The spinless Salpeter equation for two massless quarks in the Cornell potential

In the continuum in three dimensions (ħ = c = 1, r in GeV⁻¹), H = 2|p| + V(r), with V = −0.4/r + 0.15r. Bound the lowest level E for ℓ = 0, 1 and 2. Gaps are relative to the kinetic energy.

Bounds are rounded outwards (lower ones down, upper ones up); bounds from φ may have an extra margin. Gaps and other percentages come from the printed numbers.

Two local substitutes for the root give lower bounds. One is Herbst's inequality, which in the sector ℓ is |p| ≥ C/r with C = 2Γ(ℓ/2 + 1)²/Γ(ℓ/2 + ½)². The other uses that the square root is operator monotone: for any φ(r), p² ≥ M = φ′ + (2ℓ + 2)φ/r − φ², so H ≥ V + 2√M if M ≥ 0. From above, the root lies below each tangent (p² + μ²)/(2μ), which gives a Schrödinger operator, and Ritz's method can take it exactly in momentum space. All bounds are proved in interval arithmetic. Brackets show the gap to the best bound on the other side.

For ℓ = 0, where the kinetic energy is about 0.699 (uncertified):
- With C = 2/π, V + 2C/r ≥ 0.7238, with its minimum at r ≈ 2.4, so E ≥ 0.723 (51%).
- φ = 0.5/r gives M = 0.25/r² and E ≥ 0.599 (68%), tightest at r ≈ 2.0.
- φ = 0.06/r + 0.9r/(4 + r²) gives M = 0.0564/r² + 2.592/(4 + r²) − 2.61r²/(4 + r²)² and E ≥ 0.825 (36%), tightest at r ≈ 3.4.
- φ = 0.2/r + 0.797r/(4 + r²) − 0.3r e^(−r) gives M = 0.16/r² + 2.0722/(4 + r²) − 0.78e^(−r) + 0.3r e^(−r) − 2.229209r²/(4 + r²)² + 0.4782r²e^(−r)/(4 + r²) − 0.09r²e^(−2r) and E ≥ 0.877 (29%), tightest at r ≈ 3.1.
- The best φ solves a Klein–Gordon problem: a validated node count shows p² ≥ max(0.939 − V, 0)²/4, so E ≥ 0.939 (20%).
- The tangent μ = 0.35 adds 0.35 to the level of p²/0.35 + V, at most 0.8062, so E ≤ 1.157 (31%).
- The radial function e^(−0.42r) has ⟨V⟩ = 1287/3500 ≈ 0.3677 and ⟨p²⟩ = 0.1764, so Jensen's inequality would put its kinetic term below 0.8400. Its momentum density, ∝ p²/(p² + 0.1764)⁴, gives about 0.7130, so E ≤ 1.081 (20%).
- Polynomials of 4, 6 and 8 terms times e^(−0.8r) give E ≤ 1.07885, 1.07772 and 1.07758 (1.4 s).
So 0.939 ≤ E ≤ 1.07758, a gap of 20%. The last Ritz step gained 0.10% of that.

For ℓ = 1, where the kinetic energy is about 0.866 (uncertified):
- With C = π/2, V + 2C/r ≥ 1.2825, with its minimum at r ≈ 4.3, so E ≥ 1.282 (31%).
- φ = 1.5/r gives M = 2.25/r² and E ≥ 1.248 (35%), tightest at r ≈ 4.2.
- φ = 2.98/r − 2.86e^(−0.5r) gives M = 0.0596/r² + 5.6056e^(−0.5r)/r + 1.43e^(−0.5r) − 8.1796e^(−r) and E ≥ 1.459 (10%), tightest at r ≈ 2.2 and 5.5.
- φ = 2.98/r − 3.07e^(−0.5r) − 5.7e^(−2r) gives M = 0.0596/r² + 6.0172e^(−0.5r)/r + 1.535e^(−0.5r) − 9.4249e^(−r) + 11.172e^(−2r)/r + 11.4e^(−2r) − 34.998e^(−2.5r) − 32.49e^(−4r) and E ≥ 1.478 (8.0%), tightest at r ≈ 1.8 and 5.5.
- The best φ gives E ≥ 1.506 (4.7%).
- The tangent μ = 0.44 adds 0.44 to the level of p²/0.44 + V, at most 1.1633, so E ≤ 1.604 (11%).
- The radial function r e^(−0.48r) has ⟨V⟩ ≈ 0.6853 and ⟨p²⟩ = 0.2304, so Jensen's inequality would put its kinetic term below 0.9600. Its momentum density, ∝ p⁴/(p² + 0.2304)⁶, gives about 0.8692, so E ≤ 1.555 (5.7%).
- Polynomials of 4, 6 and 8 terms times r e^(−0.5r) give E ≤ 1.54711, 1.54707 and 1.54703 (1.5 s).
So 1.506 ≤ E ≤ 1.54703, a gap of 4.7%. The last Ritz step gained under 0.1% of that.

For ℓ = 2, where the kinetic energy is about 1.02 (uncertified):
- With C = 8/π, V + 2C/r ≥ 1.678, with its minimum at r ≈ 5.6, so E ≥ 1.67 (22%).
- φ = 2.5/r gives M = 6.25/r² and E ≥ 1.66 (23%), tightest at r ≈ 5.5.
- φ = 4/r − 4.5e^(−0.5r) gives M = 4/r² + 9e^(−0.5r)/r + 2.25e^(−0.5r) − 20.25e^(−r) and E ≥ 1.813 (8.3%), tightest at r ≈ 2.2 and 6.9.
- φ = 4.9/r − 8.6e^(−0.5r) + 4.7r e^(−r) gives M = 0.49/r² + 32.68e^(−0.5r)/r + 4.3e^(−0.5r) − 87.12e^(−r) − 4.7r e^(−r) + 80.84r e^(−1.5r) − 22.09r²e^(−2r) and E ≥ 1.851 (4.6%), tightest at r ≈ 3.6 and 7.7.
- The best φ gives E ≥ 1.878 (1.9%).
- The tangent μ = 0.52 adds 0.52 to the level of p²/0.52 + V, at most 1.4244, so E ≤ 1.945 (6.6%).
- The radial function r² e^(−0.55r) has ⟨V⟩ = 727/825 ≈ 0.8812 and ⟨p²⟩ = 0.3025, so Jensen's inequality would put its kinetic term below 1.1000. Its momentum density, ∝ p⁶/(p² + 0.3025)⁸, gives about 1.0244, so E ≤ 1.906 (2.7%).
- Polynomials of 4, 6 and 8 terms times r² e^(−0.6r) give E ≤ 1.89763, 1.89750 and 1.89749 (1.5 s).
So 1.878 ≤ E ≤ 1.89749, a gap of 1.9%. The last Ritz step gained under 0.1% of that.

The step from ℓ = 0 to ℓ = 1 is therefore between 0.42 and 0.61 GeV.